Raising a 2-RDM bound without knowing the answer: H₈⁻ as a cube with edges of 1.30 Å

H₈⁻, as a cube (5 to 8 above 1 to 4) with edges of 1.30 Å. We keep all 9 electrons, in 8 delocalized ROHF/STO-6G orbitals of the doublet, named by their main parts. Filled in the mean field: 1 = s(H1) + s(H2) + s(H3) + s(H4) + s(H5) + s(H6) + s(H7) + s(H8), 2 = s(H1) + s(H2) + s(H3) + s(H4) − s(H5) − s(H6) − s(H7) − s(H8), 3 = s(H1) + s(H2) − s(H3) − s(H4) + s(H5) + s(H6) − s(H7) − s(H8), 4 = s(H1) − s(H2) − s(H3) + s(H4) + s(H5) − s(H6) − s(H7) + s(H8). Half filled: 5 = s(H1) + s(H2) − s(H3) − s(H4) − s(H5) − s(H6) + s(H7) + s(H8). Empty: 6 = s(H1) − s(H2) − s(H3) + s(H4) − s(H5) + s(H6) + s(H7) − s(H8), 7 = s(H1) − s(H2) + s(H3) − s(H4) + s(H5) − s(H6) + s(H7) − s(H8), 8 = s(H1) − s(H2) + s(H3) − s(H4) − s(H5) + s(H6) − s(H7) + s(H8).

H = Σ h_pq E_pq + ½ Σ (pq|rs)(E_pq E_rs − δ_qr E_ps), where E_pq = a_p†a_q + b_p†b_q, and a and b annihilate up and down electrons. Our bounds are for this finite model, defined by these rounded integrals, with h_pq = h_qp, (pq|rs) = (qp|rs) = (rs|pq) and all others zero. All energies are in millihartree.
h11 = −3129, h22 = −2768, h33 = −2768, h44 = −2768, h55 = −2428, h66 = −2428, h77 = −2428, h88 = −2108
(11|11) = 393, (11|22) = 382, (11|33) = 382, (11|44) = 382, (11|55) = 379, (11|66) = 379, (11|77) = 379, (11|88) = 381, (22|22) = 381, (22|33) = 372, (22|44) = 372, (22|55) = 378, (22|66) = 378, (22|77) = 372, (22|88) = 380, (33|33) = 381, (33|44) = 372, (33|55) = 378, (33|66) = 372, (33|77) = 378, (33|88) = 380, (44|44) = 381, (44|55) = 372, (44|66) = 378, (44|77) = 378, (44|88) = 380, (55|55) = 384, (55|66) = 378, (55|77) = 378, (55|88) = 387, (66|66) = 384, (66|77) = 378, (66|88) = 387, (77|77) = 384, (77|88) = 387, (88|88) = 395
(12|12) = 92, (13|13) = 92, (14|14) = 92, (15|15) = 50, (16|16) = 50, (17|17) = 50, (18|18) = 37, (23|23) = 52, (24|24) = 52, (25|25) = 94, (26|26) = 94, (27|27) = 40, (28|28) = 57, (34|34) = 52, (35|35) = 94, (36|36) = 40, (37|37) = 94, (38|38) = 57, (45|45) = 40, (46|46) = 94, (47|47) = 94, (48|48) = 57, (56|56) = 61, (57|57) = 61, (58|58) = 104, (67|67) = 61, (68|68) = 104, (78|78) = 104
(12|35) = 90, (12|46) = 90, (12|78) = 91, (13|25) = 90, (13|47) = 90, (13|68) = 91, (14|26) = 90, (14|37) = 90, (14|58) = 91, (15|23) = 51, (15|48) = 52, (15|67) = 53, (16|24) = 51, (16|38) = 52, (16|57) = 53, (17|28) = 52, (17|34) = 51, (17|56) = 53, (18|27) = 38, (18|36) = 38, (18|45) = 38, (23|48) = 52, (23|67) = 54, (24|38) = 52, (24|57) = 54, (25|47) = 89, (25|68) = 96, (26|37) = 89, (26|58) = 96, (27|36) = 40, (27|45) = 40, (28|34) = 52, (28|56) = 59, (34|56) = 54, (35|46) = 89, (35|78) = 96, (36|45) = 40, (37|58) = 96, (38|57) = 59, (46|78) = 96, (47|68) = 96, (48|67) = 59

We want a good lower bound on the energy E of the lowest doublet, and will compare with a trial state only at the end. The variational 2-RDM (two-electron reduced density matrix) lower bound, or bootstrap, is a semidefinite program. Its unknowns are the one- and two-body moments (expectation values), and it minimizes ⟨H⟩ under conditions that the true state meets. The moments that it finds, the minimizer, need not be those of any state. They can be taken real, and averaged over spin rotations and the changes of orbitals' signs that leave H unchanged. For an open shell, averaging over rotations makes the program smaller but the bound weaker. We start with the sum rules ⟨N⟩ = 9, ⟨E_pq N⟩ = 9⟨E_pq⟩ and ⟨S²⟩ = ¾, and with ⟨O†O⟩ ≥ 0 for every O that removes two electrons (the P condition), adds two (Q) or moves one (G). At each step we try further conditions, going on to larger ones, up to a limit, if none gains much. We shortlist them by their results, and from that list keep the cheapest that gains at least three quarters as much as the best.

For orbital 1, say, α1 = a1†a1, β1 = b1†b1, α1′ = 1 − α1, n1 = E11, m1 = 2 − n1, q1 = n1 − 1, S1 is its spin, and z1, s1 and d1 project on zero, single and double occupation. Numbers are computed in floating point unless they are called proved. Proved bounds are rounded outwards. Unproved energies and gains can be off by 1 in their last digit, as we round them so that they add up. Working uses the printed numbers, an expectation value given without working uses the unrounded moments, and a 0 may be a small number rounded.

Step 1. P, Q and G give −13121.710. We show a few of the moments, rounded, in units of 10⁻⁴.
moment | meaning | minimizer
q5 | excess electrons in orbital 5 | −5453
n6 | electrons in orbital 6 | 4547
n7 | electrons in orbital 7 | 4547
n6n7 | electrons in orbital 6 times electrons in orbital 7 | 2559
m2n6 | holes in orbital 2 times electrons in orbital 6 | 2499
m3n7 | holes in orbital 3 times electrons in orbital 7 | 2499
S5·S8 | spin correlation of orbital 5 and orbital 8 | −314
S6·S8 | spin correlation of orbital 6 and orbital 8 | −314
S7·S8 | spin correlation of orbital 7 and orbital 8 | −314
E62E73 | electrons from orbital 2 to orbital 6 and from orbital 3 to orbital 7 | −2847
E52E74 | electrons from orbital 2 to orbital 5 and from orbital 4 to orbital 7 | −2847
E53E64 | electrons from orbital 3 to orbital 5 and from orbital 4 to orbital 6 | −2847

Erdahl's T1 condition is ⟨O†O + OO†⟩ ≥ 0 for any sum O of products of three annihilators. The three-body terms cancel. T2 is like T1, but for products of a creator followed by two annihilators. The negative eigenvalues of the whole T1 matrix, over spin orbitals, add up to −23619 in those units, with most weight on products of the orbitals 256 (4%), 357 (4%), 467 (4%) and 258 (4%). Those of T2 add up to −91363, led by 2†37 (3%), 2†47 (3%), 3†26 (3%) and 3†46 (3%).

To find the numbered tests, we scan thousands of simple inequalities at the minimizer, and pick a few that it breaks, favouring short ones with a large estimated gain.

(1) The spin of orbital 7 can couple to orbital 2 only while that holds one electron, and S2·S7 is −¾ in a singlet and ¼ in a triplet. So S2·S7 ≤ ¼ s2.
⟨¼ s2 − S2·S7⟩ = ¼(385) − 312 ≈ −216, which is impossible.

(2) While orbital 8 holds one electron, the other orbitals have spin 0 or 1, to make ½ in all. Then S8·S = ½(S² + S8² − (S − S8)²) is ¾ or −¼. So S8·S ≥ −¼ s8.
⟨S8·S⟩ = ⟨¾ s8 + S1·S8 + S2·S8 + S3·S8 + S4·S8 + S5·S8 + S6·S8 + S7·S8⟩ = ¾(149) + 73 + (−18) + (−18) + (−18) + (−314) + (−314) + (−314) ≈ −811
⟨¼ s8 + S8·S⟩ = ¼(149) + (−811) ≈ −774, which is impossible.

T2′ extends T2 by letting each of its two squares add its own single annihilators, on any of the same orbitals, to O. Braces limit O to some orbitals. Three sets in braces give the orbitals for each of O's three factors.
A condition's cost is its number of Lagrange multipliers: one for an equation or inequality, and r(r + 1)/2 for each spin block with r rows, which makes 6304 for P, Q and G. Its least eigenvalue is that of its matrix at the current minimizer, in the moments' units, with a row for each distinct product of operators. Its gain is the rise in the bound when we add it and solve again.
To search for good orbitals for a type of condition, we estimate the gains of many choices, solve with up to three of the most promising, and list the best. Other candidates may just take the orbitals of a numbered test. In all we solve with 10 conditions, and list 7.
condition | cost | least eigenvalue | gain
(1) alone | 1 | – | 0.652
(2) alone | 1 | – | 2.771
(1) for every choice of orbitals | 56 | – | 1.949
T1 on {2,4,5,6} | 220 | −372 | 0.807
T2 on {2,4}†{5,7}{2,3,4} | 378 | −376 | 3.761
T2′ on {2,4,7} | 606 | −435 | 1.654
T1 on {3,8}{2,3,4}{5,6,7} | 681 | −186 | 6.637
We keep T1 on {3,8}{2,3,4}{5,6,7}, and the bound rises to −13115.073.

Step 2. The unit is now 10⁻³. From here on we mostly pick moments that have changed a lot, or that a test below depends on.
moment | meaning | last minimizer | minimizer
s5 | orbital 5 singly occupied | 388 | 319
z3 | orbital 3 empty | 51 | 52
n6n7 | electrons in orbital 6 times electrons in orbital 7 | 256 | 221
S4·S7 | spin correlation of orbital 4 and orbital 7 | −17 | −5
E81E72 | electrons from orbital 1 to orbital 8 and from orbital 2 to orbital 7 | −45 | −68

The negative eigenvalues of T1 add up to −1724, led by 256 (8%), 467 (8%), 357 (6%) and 258 (3%). Those of T2 add up to −7466, led by 2†47 (3%), 4†25 (3%), 3†26 (3%) and 3†46 (3%).

(3) The spin of orbital 6 can couple to orbital 3 only while that holds one electron. So S3·S6 ≤ ¼ s3.
⟨¼ s3 − S3·S6⟩ = ¼(42) − 26 = −15.5, which is impossible.

(4) X = n6 + n7 − 2 m4 takes integer values, so X² ≥ X.
⟨X⟩ = ⟨n6 + n7 − 2 m4⟩ = 453 + 463 − 2(143) = 630
⟨X²⟩ = ⟨4 m4 + n6 + n7 + 8 z4 + 2 d6 + 2 d7 − 4 m4n6 − 4 m4n7 + 2 n6n7⟩ = 4(143) + 453 + 463 + 8(51) + 2(67) + 2(72) − 4(260) − 4(262) + 2(221) = 528
⟨½X(X − 1)⟩ = ½(528) − ½(630) = −51, which is impossible.

(5) An odd number of electrons in orbitals 2, 4 and 7 leaves a net spin. With Y = m2 − m4 + n7 − 1 and T = S2 + S4 − S7, Y + 2Tz is odd, so its square is at least 1, and averaging over rotations gives 3Y² + 4T² ≥ 3.
⟨Y²⟩ = ⟨1 − m2 + 3 m4 − n7 + 2 z2 + 2 z4 + 2 d7 − 2 m2m4 + 2 m2n7 − 2 m4n7⟩ = 1000 − 143 + 3(143) − 463 + 2(51) + 2(51) + 2(72) − 2(180) + 2(147) − 2(262) = 581
⟨T²⟩ = ⟨¾ s2 + ¾ s4 + ¾ s7 + 2 S2·S4 − 2 S2·S7 − 2 S4·S7⟩ = ¾(41) + ¾(41) + ¾(319) + 2(−13) − 2(28) − 2(−5) ≈ 229
⟨3Y² + 4T² − 3⟩ = 3(581) + 4(229) − 3000 = −341, which is impossible.

Doublet or quartet limits O to that spin. We can ask that a few orbitals have a positive reduced density matrix, with only the electron numbers and spins that the other orbitals can complete. Its higher moments are new unknowns, shared with any other condition on those orbitals. A density matrix has a row for each allowed state. Higher moments are chosen to make the least eigenvalue as large as possible, even where kept conditions share them.
We solve with 16 conditions, and list 12.
condition | cost | least eigenvalue | gain
(5) alone | 1 | – | 0.105
(4) alone | 1 | – | 0.049
density matrix of {3,6} | 15 | −7.9 | 0.284
(3) for every choice of orbitals | 56 | – | 0.728
density matrix of {4,6,7} | 105 | −1.6 | 0.555
T2 on {2,4}†{3,4}{5,7} | 172 | −31 | 1.196
density matrices of {2,3,7}, {2,4,5} and {2,4,7} | 315 | −2.8 | 2.004
(5) for every choice of orbitals | 336 | – | 0.593
T2 on {2,4}†{5,7}{2,3,4} | 378 | −35 | 1.733
T2 on {2,4,5} | 423 | −40 | 0.661
doublet T1 on {5,6,7}{5,6,7}{2,3,4,8} | 666 | −23 | 5.658
T1 on {2,3,4,6,7} | 875 | −50 | 3.082
We keep doublet T1 on {5,6,7}{5,6,7}{2,3,4,8}, and the bound rises to −13109.415.

Step 3.
moment | meaning | last minimizer | minimizer
d7 | orbital 7 doubly occupied | 72 | 49
m2 | holes in orbital 2 | 143 | 132
s5 | orbital 5 singly occupied | 319 | 361
E61E57 | electrons from orbital 1 to orbital 6 and from orbital 7 to orbital 5 | −33 | −55
E61E75 | electrons from orbital 1 to orbital 6 and from orbital 5 to orbital 7 | −33 | −55

The negative eigenvalues of T1 add up to −1296, led by 256 (6%), 467 (6%), 357 (5%) and 255 (3%). Those of T2 add up to −5899, led by 3†26 (3%), 3†46 (3%), 6†38 (2%) and 2†47 (2%).

(6) W = S2·S4 − 3 S2·S7 vanishes unless orbital 2 has an unpaired electron. If only orbital 4 has one too, W ≥ −¾, and if only 7 has, W ≥ −¾. If both have, W is −½ in the quartet and ½ ± ½√13 in the doublets. So, rounding down, W ≥ −(11/8) s2.
⟨(11/8) s2 + S2·S4 − 3 S2·S7⟩ = (11/8)(34) + (−13) − 3(23) ≈ −35, which is impossible.

The stability condition is ⟨[O†, [H, O]]⟩ ≥ 0 for every combination O of the E_pq, which keeps N and S and so can't lower the energy.
We solve with 13 conditions, and list 8.
condition | cost | least eigenvalue | gain
(6) alone | 1 | – | 0.122
doublet T1 on {8}{3,4,5,6}{3,4,5,6} | 136 | −18 | 1.065
T1 on {4,6,7,8} | 220 | −11 | 0.309
T2 on {2,7,8} | 423 | −19 | 0.614
T2 on {2,3,4}†{5,7}{2,3,4} | 837 | −24 | 2.458
T1 on {2,3,4,6,7} | 875 | −22 | 1.086
T1 on {2,7}{4,5,8}{3,6,7,8} | 1136 | −35 | 4.686
stability condition | 2080 | – | 0.000
We keep T1 on {2,7}{4,5,8}{3,6,7,8}, and the bound rises to −13104.729.

Step 4. The unit is now 10⁻⁴.
moment | meaning | last minimizer | minimizer
m2m4 | holes in orbital 2 times holes in orbital 4 | 1338 | 851
S2·S3 | spin correlation of orbital 2 and orbital 3 | −111 | −252
S2·S4 | spin correlation of orbital 2 and orbital 4 | −125 | −259
S4·S5 | spin correlation of orbital 4 and orbital 5 | 231 | 273
E42E75 | electrons from orbital 2 to orbital 4 and from orbital 5 to orbital 7 | −36 | −475

The negative eigenvalues of T1 add up to −8059, led by 467 (5%), 357 (4%), 256 (4%) and 348 (4%). Those of T2 add up to −42426, led by 6†38 (2%), 5†48 (2%), 2†17 (2%) and 7†28 (2%).

(7) An odd number of electrons in orbitals 2, 3 and 4 leaves a net spin. With Y = m2 + m3 + m4 − 2 n8 − 1 and T = S2 + S3 + S4, Y + 2Tz is odd, so 3Y² + 4T² ≥ 3.
⟨Y²⟩ = ⟨1 − m2 − m3 − m4 + 8 n8 + 2 z2 + 2 z3 + 2 z4 + 8 d8 + 2 m2m3 + 2 m2m4 − 4 m2n8 + 2 m3m4 − 4 m3n8 − 4 m4n8⟩ = 10000 − 1279 − 1332 − 1318 + 8(794) + 2(327) + 2(355) + 2(377) + 8(184) + 2(894) + 2(851) − 4(889) + 2(878) − 4(1064) − 4(1090) = 9087
⟨T²⟩ = ⟨¾ s2 + ¾ s3 + ¾ s4 + 2 S2·S3 + 2 S2·S4 + 2 S3·S4⟩ = ¾(624) + ¾(622) + ¾(563) + 2(−252) + 2(−259) + 2(−140) ≈ 55
⟨3Y² + 4T² − 3⟩ = 3(9087) + 4(55) − 30000 = −2519, which is impossible.

(8) The spin of orbital 5 can couple to orbital 4 only while that holds one electron. So S4·S5 ≤ ¼ s4.
⟨¼ s4 − S4·S5⟩ = ¼(563) − 273 ≈ −132, which is impossible.

Occupation probabilities are only the diagonal of a density matrix: each pattern of up and down electrons on the orbitals gets a nonnegative probability.
We solve with 16 conditions, and list 11.
condition | cost | least eigenvalue | gain
(8) alone | 1 | – | 0.889
(7) alone | 1 | – | 0.263
density matrix of {4,5} | 15 | −66 | 0.889
occupation probabilities of {4,5,8} | 36 | −1.7 | 0.040
doublet T1 on {8}{2,3,4,7}{2,3,4,7} | 136 | −83 | 0.466
density matrices of {1,4,5}, {2,4,5} and {4,5,8} | 315 | −17 | 2.094
T2′ on {1,4,5} | 606 | −162 | 1.018
density matrix of {2,3,4,8} | 944 | −1.7 | 0.829
T1 on {4,5}{1,2,7,8}{3,4,5,6} | 1386 | −191 | 4.394
T2 on {2,4}†{5,7,8}{1,2,4,6} | 1476 | −197 | 3.244
stability condition | 2080 | – | 0.000
We keep T1 on {4,5}{1,2,7,8}{3,4,5,6}, and the bound rises to −13100.335.

Step 5.
moment | meaning | last minimizer | minimizer
n8 | electrons in orbital 8 | 794 | 757
q5 | excess electrons in orbital 5 | −5253 | −6295
s5 | orbital 5 singly occupied | 3870 | 2700
S4·S7 | spin correlation of orbital 4 and orbital 7 | −85 | −36
E53² | a pair from orbital 3 to orbital 5 | −1873 | −2274

The negative eigenvalues of T1 add up to −6704, led by 256 (6%), 356 (5%), 178 (5%) and 357 (4%). Those of T2 add up to −35683, led by 2†17 (3%), 7†28 (2%), 2†37 (2%) and 3†26 (2%).

(9) Let T = S2 + S3 + S4, the spin of orbitals 2, 3 and 4, and R = S − T. They must couple to spin ½, so T·S = ½(S² + T² − R²) is 0 if T² = 0, and otherwise has these ranges: T² = ¾, −¼ to ¾; T² = 2, −½ to 1; T² = 15/4, −¾ to 5/4. So T² − T·S ≥ 0.
⟨T·R⟩ = ⟨S1·S2 + S2·S5 + S2·S6 + S2·S7 + S2·S8 + S1·S3 + S3·S5 + S3·S6 + S3·S7 + S3·S8 + S1·S4 + S4·S5 + S4·S6 + S4·S7 + S4·S8⟩ = 44 + (−78) + (−127) + 223 + (−18) + 13 + (−114) + 277 + (−95) + 9 + 2 + 283 + (−94) + (−36) + (−23) = 266
With T·S = T² + T·R, ⟨T² − T·S⟩ = ⟨−T·R⟩ = −266, which is impossible.

(10) The spin of orbital 8 can't pair fully with orbitals 5, 6 and 7 at once. They have spin j ≤ 3/2, and its product with a spin ½ is at least −(j + 1)/2. So S8·(S5 + S6 + S7) ≥ −(5/4) s8.
⟨(5/4) s8 + S5·S8 + S6·S8 + S7·S8⟩ = (5/4)(512) + (−273) + (−170) + (−320) = −123, which is impossible.

We solve with 16 conditions, and list 11.
condition | cost | least eigenvalue | gain
(10) alone | 1 | – | 0.210
occupation probabilities of {1,2,7} | 36 | 0.22 | 0.000
(9) for every choice of orbitals | 56 | – | 0.655
T2′ on {3,6} | 81 | −133 | 0.316
density matrices of {1,2,7}, {1,3,6} and {2,3,6} | 315 | −17 | 3.174
T2 on {2,3,6} | 423 | −180 | 1.014
density matrix of {5,6,7,8} | 944 | −2.0 | 1.306
T2 on {2,4}†{5,7,8}{1,2,4,6} | 1476 | −164 | 2.583
T2 on {2,3}†{6,7,8}{1,2,3,5} | 1476 | −193 | 3.290
doublet T1 on {1,2,3}{1,2,3,5}{4,6,7,8} | 1830 | −230 | 4.955
stability condition | 2080 | – | 0.000
We keep doublet T1 on {1,2,3}{1,2,3,5}{4,6,7,8}, and the bound rises to −13095.380.

Step 6. The unit is now 10⁻³.
moment | meaning | last minimizer | minimizer
m1 | holes in orbital 1 | 60 | 50
q5 | excess electrons in orbital 5 | −630 | −581
s5 | orbital 5 singly occupied | 270 | 335
S2·S7 | spin correlation of orbital 2 and orbital 7 | 22 | 27
E53E64 | electrons from orbital 3 to orbital 5 and from orbital 4 to orbital 6 | −236 | −249

The negative eigenvalues of T2 add up to −2630, led by 4†35 (3%), 5†48 (3%), 2†17 (2%) and 7†28 (2%).

(11) This tests the amplitude for moving a pair from orbital 1 to orbital 2 with the T2 operators u = a2†a1a7, v = b2†a1b7, w = b1†a2b7 and x = b1†b2a7, writing (u,v) for ⟨u†v + vu†⟩.
(u,u) = ⟨α1α2′α7 + α1′α2α7′⟩ = ⟨½ m1 − ¼ m1m2 − ¼ m1n7 + ¼ m2n7 − ⅓ S1·S2 + ⅓ S1·S7 − ⅓ S2·S7⟩ = ½(50) − ¼(64) − ¼(75) + ¼(123) − ⅓(3) + ⅓(−10) − ⅓(27) ≈ 7.7
(v,v) = ⟨α1β2′β7 + α1′β2β7′⟩ = ⟨½ m1 − ¼ m1m2 − ¼ m1n7 + ¼ m2n7 + ⅓ S1·S2 − ⅓ S1·S7 − ⅓ S2·S7⟩ = ½(50) − ¼(64) − ¼(75) + ¼(123) + ⅓(3) − ⅓(−10) − ⅓(27) ≈ 16.3
(w,w) = ⟨β1′α2β7 + β1α2′β7′⟩ = ⟨½ m2 − ¼ m1m2 + ¼ m1n7 − ¼ m2n7 + ⅓ S1·S2 − ⅓ S1·S7 − ⅓ S2·S7⟩ = ½(137) − ¼(64) + ¼(75) − ¼(123) + ⅓(3) − ⅓(−10) − ⅓(27) ≈ 36
(x,x) = ⟨β1′β2α7 + β1β2′α7′⟩ = ⟨½ m2 − ¼ m1m2 + ¼ m1n7 − ¼ m2n7 − ⅓ S1·S2 + ⅓ S1·S7 − ⅓ S2·S7⟩ = ½(137) − ¼(64) + ¼(75) − ¼(123) − ⅓(3) + ⅓(−10) − ⅓(27) ≈ 27.2
(u,v) = ⟨a2†b7†b2a7⟩ = ⟨−⅔ S2·S7⟩ = −⅔(27) = −18
(u,w) = 0
(u,x) = ⟨a2†b2†b1a1⟩ = ⟨½ E21²⟩ = ½(23) = 11.5
(v,w) = ⟨−a2†b2†b1a1⟩ = ⟨−½ E21²⟩ = −½(23) = −11.5
(v,x) = 0
(w,x) = ⟨−a2†b7†b2a7⟩ = ⟨⅔ S2·S7⟩ = ⅔(27) = 18
For O = 2u + 2v + w − x, (O,O) = 4(7.7) + 4(16.3) + 36 + 27.2 + 8(−18) + 4(0) − 4(11.5) + 4(−11.5) − 4(0) − 2(18) ≈ −113, which is impossible.

We solve with 8 conditions, and list 6.
condition | cost | least eigenvalue | gain
(11) with any coefficients | 10 | −11 | 0.295
T2 on {1,2}†{7}{1,2} | 46 | −12 | 0.311
T2 on {3,4,6} | 423 | −16 | 0.642
T2′ on {3,4,6} | 606 | −16 | 0.657
density matrices of {1,2,7,8} and {2,3,6,7} | 1888 | −0.49 | 5.190
stability condition | 2080 | – | 0.000
We keep the density matrices of {1,2,7,8} and {2,3,6,7}, and the bound rises to −13090.190.

We stop here, at our limit of six steps.

How much is still missing? The bound has risen by 31.520, while the sum of T2's negative eigenvalues, in units of 10⁻³, has gone from −9136 to −1808. But that sum can't see what T2 itself misses, so a small one doesn't mean a small gap. To know, we need an upper bound.
A configuration lists the number of electrons in each orbital. The upper bound comes from a trial state, here an equal mixture of the three degenerate lowest doublet eigenvectors, at −13014.173. Its main configurations, with their weights rounded down, are 22221000 26.9%, 22220100 26.9%, 22220010 26.9%, 22111110 0.96%, 21211110 0.96%, 21121110 0.96%. So the gap was 107.537 and is now 76.017, with 29% of it closed.

These six additions cost 7587. Leaving out each addition in turn would lose 0.000, 1.294, 0.956, 4.393, 2.789 and 5.190. So T1 on {3,8}{2,3,4}{5,6,7} could now be dropped. For comparison, P, Q and G would leave 62.428 with all of T1 at a cost of 15792, or 27.748 with all of T2′ at a cost of 164856.

For the member of the multiplet with Sz = S, which S₊ annihilates, instead of the average over rotations, P, Q and G alone would cost 18200 and leave an energy gap of 90.182.

For the conditions that we kept, the Lagrange multipliers write H as a constant plus terms with nonnegative expectation values (a sum-of-squares certificate, too long to print). Rounding them and the trial state, checking in exact arithmetic and rounding the result outwards proves −13090.190 ≤ E ≤ −13014.172.
Evaluating the certificate in the trial state shows where the remaining gap is, rounded so as to add up: 5.026 in P, 13.014 in Q, 26.765 in G, 3.541 in doublet T1 on {5,6,7}{5,6,7}{2,3,4,8}, 5.265 in T1 on {2,7}{4,5,8}{3,6,7,8}, 8.782 in T1 on {4,5}{1,2,7,8}{3,4,5,6}, 8.385 in doublet T1 on {1,2,3}{1,2,3,5}{4,6,7,8} and 5.239 in the density matrices of {1,2,7,8} and {2,3,6,7}. The other condition has under 0.001.